A quantum dot of 15 unit cubes in three layers

Layer 1:
· · · ·
· A B ·
C D E ·

Layer 2:
· F · ·
G H I ·
J K L M

Layer 3:
· · · ·
· · · ·
· N O ·

Layers are stacked along z, with x to the right and y up the page. Bound the lowest eigenvalue λ of the continuum −∇² in the union of A to O, with ψ = 0 on its surface. Where is the coarse lower bound's slack?

Bounds are rounded outwards (lower ones down, upper ones up). Gaps come from the printed bounds.

Enlarging the dot lowers λ, so the enclosing 4×3×3 box gives λ ≥ π²(1/16 + 1/9 + 1/9) ≥ 2.810. The ball of the same volume 15, with a radius just under 1.5300, lies lower too (Faber–Krahn), so λ ≥ π²/1.5300² ≥ 4.216. Along a wall-to-wall chord of length ℓ, the kinetic energy is at least π²/ℓ² per unit probability. Summed over the axis-parallel chords through a point, 1/ℓ² is 1/16 + 1/9 + 1/9 = 41/144 in K; 1/16 + 1/9 + 1/4 = 61/144 in L; 1/9 + 1/9 + 1/4 = 17/36 in D, E and H; 1/16 + 1/4 + 1/4 = 9/16 in J; 1/9 + 1/4 + 1/4 = 11/18 in I; 1/4 + 1/4 + 1/4 = 3/4 in A and B; and no less in C, F, G, M, N and O. So λ ≥ 41π²/144 ≥ 2.810.

A plane section, which costs at least its own lowest level (certified separately), can replace two of the chords. Each cube then pays for its section and for the chord normal to it.

normal | sections and their lower bounds | a cheapest cube | λ ≥
x | ADFHKN 4.47; BEILO 4.69; CGJ 9.58; M 19.73 | K: 4.47 + π²/16 | 5.08
y | CDEJKLMNO 2.57; ABGHI 4.69; F 19.73 | K: 2.57 + π²/9 | 3.66
z | FGHIJKLM 3.21; ABCDE 4.69; NO 12.33 | K: 3.21 + π²/9 | 4.30

The inscribed 2×2×2 box ABDEHIKL gives λ ≤ 3π²/4 ≤ 7.403. A better trial state mixes the normalized ground states of four boxes, each extended by zero: u₁ on ABDEHIKL (2×2×2, level 7.403), u₂ on CDEJKL (3×1×2, level 13.44), u₃ on DEKLNO (2×1×3, level 13.44) and u₄ on GHIJKL (3×2×1, level 13.44). Where they overlap, (∫uᵢuⱼ, ∫∇uᵢ·∇uⱼ) is (0.486, 2.94) for u₁u₂, u₁u₃ and u₁u₄; (0.656, 7.92) for u₂u₃; (0.360, 2.18) for u₂u₄; (0.348, 1.63) for u₃u₄. These are rounded to the safe side, and ψ = 20u₁ + u₂ + 2u₃ + 2u₄ has ∫ψ² ≥ 513.048 and ∫|∇ψ|² ≤ 3723.6, so λ ≤ 7.258.

Hersch's method gives each shared face its own number p, and adds p∫ψ² over that face to the energy on one side and −p∫ψ² on the other, which changes nothing in total. Each cube then separates into intervals with these Robin coefficients at their ends (∞ at walls), and λ is at least the lowest cube's level. The table gives each interval's two coefficients and its ground state, with rounded constants and coordinates measured within the cube, and adds up the exact levels, each rounded down.

cube | x ends: ground state | y | z | level ≥
A | (∞, 0.3): sin(1.74x) | (−0.1, ∞): sin(1.50(1−y)) | (∞, −0.7): sin(0.921z) | 3.03 + 2.26 + 0.84 = 6.13
B | (−0.3, ∞): sin(1.35(1−x)) | (0, ∞): cos(πy/2) | (∞, −0.3): sin(1.35z) | 1.82 + 2.46 + 1.82 = 6.10
C | (∞, −2): sinh(1.92x) | (∞, ∞): sin(πy) | (∞, −1): z | −3.67 + 9.86 = 6.19
D | (2, 0.2): sin(1.20x + 0.54) | (∞, 0.1): sin(1.63y) | (∞, −0.2): sin(1.43z) | 1.43 + 2.66 + 2.05 = 6.14
E | (−0.2, ∞): sin(1.43(1−x)) | (∞, 0): sin(πy/2) | (∞, −0.4): sin(1.26z) | 2.05 + 2.46 + 1.59 = 6.10
F | (∞, ∞): sin(πx) | (−3.6, ∞): sinh(3.59(1−y)) | (∞, ∞): sin(πz) | 9.86 − 12.93 + 9.86 = 6.79
G | (∞, −2.2): sinh(2.14x) | (−0.7, ∞): sin(0.921(1−y)) | (∞, ∞): sin(πz) | −4.58 + 0.84 + 9.86 = 6.12
H | (2.2, 0.3): sin(1.28x + 0.53) | (−0.4, 3.6): sin(0.909(1−y) + 0.25) | (0.7, ∞): sin(1.92(1−z)) | 1.62 + 0.82 + 3.68 = 6.12
I | (−0.3, ∞): sin(1.35(1−x)) | (−0.5, ∞): sin(1.17(1−y)) | (0.3, ∞): sin(1.74(1−z)) | 1.82 + 1.35 + 3.03 = 6.20
J | (∞, −1.5): sinh(1.29x) | (∞, 0.7): sin(1.92y) | (1, ∞): sin(2.03(1−z)) | −1.66 + 3.68 + 4.11 = 6.13
K | (1.5, 0.3): cos(1.16x − 0.91) | (∞, 0.4): sin(1.79y) | (0.2, 2.6): sin(1.27(1−z) + 0.45) | 1.35 + 3.20 + 1.61 = 6.16
L | (−0.3, 3.6): sin(1.01(1−x) + 0.27) | (∞, 0.5): sin(1.84y) | (0.4, 2.4): sin(1.35(1−z) + 0.51) | 1.01 + 3.37 + 1.81 = 6.19
M | (−3.6, ∞): sinh(3.59(1−x)) | (∞, ∞): sin(πy) | (∞, ∞): sin(πz) | −12.93 + 9.86 + 9.86 = 6.79
N | (∞, 0.3): sin(1.74x) | (∞, ∞): sin(πy) | (−2.6, ∞): sinh(2.57(1−z)) | 3.03 + 9.86 − 6.61 = 6.28
O | (−0.3, ∞): sin(1.35(1−x)) | (∞, ∞): sin(πy) | (−2.4, ∞): sinh(2.36(1−z)) | 1.82 + 9.86 − 5.56 = 6.12

Hence λ ≥ 6.10, set by B and E, which beats the planes' 5.08. Subdividing tightens this. Each row below uses the optimal p on its grid for the lower bound, and Rayleigh–Ritz with piecewise triquadratic functions for the upper one. Graded parts grow as 1:3:5 from both ends.

parts per side | numbers p | functions | lower | upper | gap/upper | time
1 | 22 | 47 | 6.17 | 6.73 | 8.3% | 20 ms
2 equal | 268 | 631 | 6.30 | 6.61 | 4.7% | 70 ms
4 equal | 2512 | 6287 | 6.42 | 6.58 | 2.4% | 0.6 s
4 graded | 2512 | 6287 | 6.466 | 6.565 | 1.5% | 0.7 s
6 graded | 8892 | 22727 | 6.507 | 6.558 | 0.78% | 5.9 s

With undivided cubes, the best p makes all 15 levels equal, and their Lagrange multipliers act as probabilities. On the best trial state the 15 inequalities have a total slack of 6.558 − 6.17 ≈ 0.39. The shares, uncertified, are:

cube | multiplier | trial probability | slack
K | 19.2% | 19.1% | 20.5%
H | 16.8% | 15.3% | 23.5%
L | 12.7% | 12.9% | 20.3%
D | 11.5% | 12.4% | 11.5%
A | 9.8% | 10.1% | 5.0%
I | 8.9% | 9.7% | 2.8%
E | 6.9% | 8.5% | 0.6%
B | 7.3% | 8.0% | 0.6%
J | 2.3% | 1.5% | 4.2%
G | 1.2% | 0.7% | 2.6%
C | 1.0% | 0.6% | 2.4%
N | 1.0% | 0.6% | 2.3%
O | 0.8% | 0.4% | 1.4%
F | 0.3% | 0.1% | 1.2%
M | 0.3% | 0.1% | 1.1%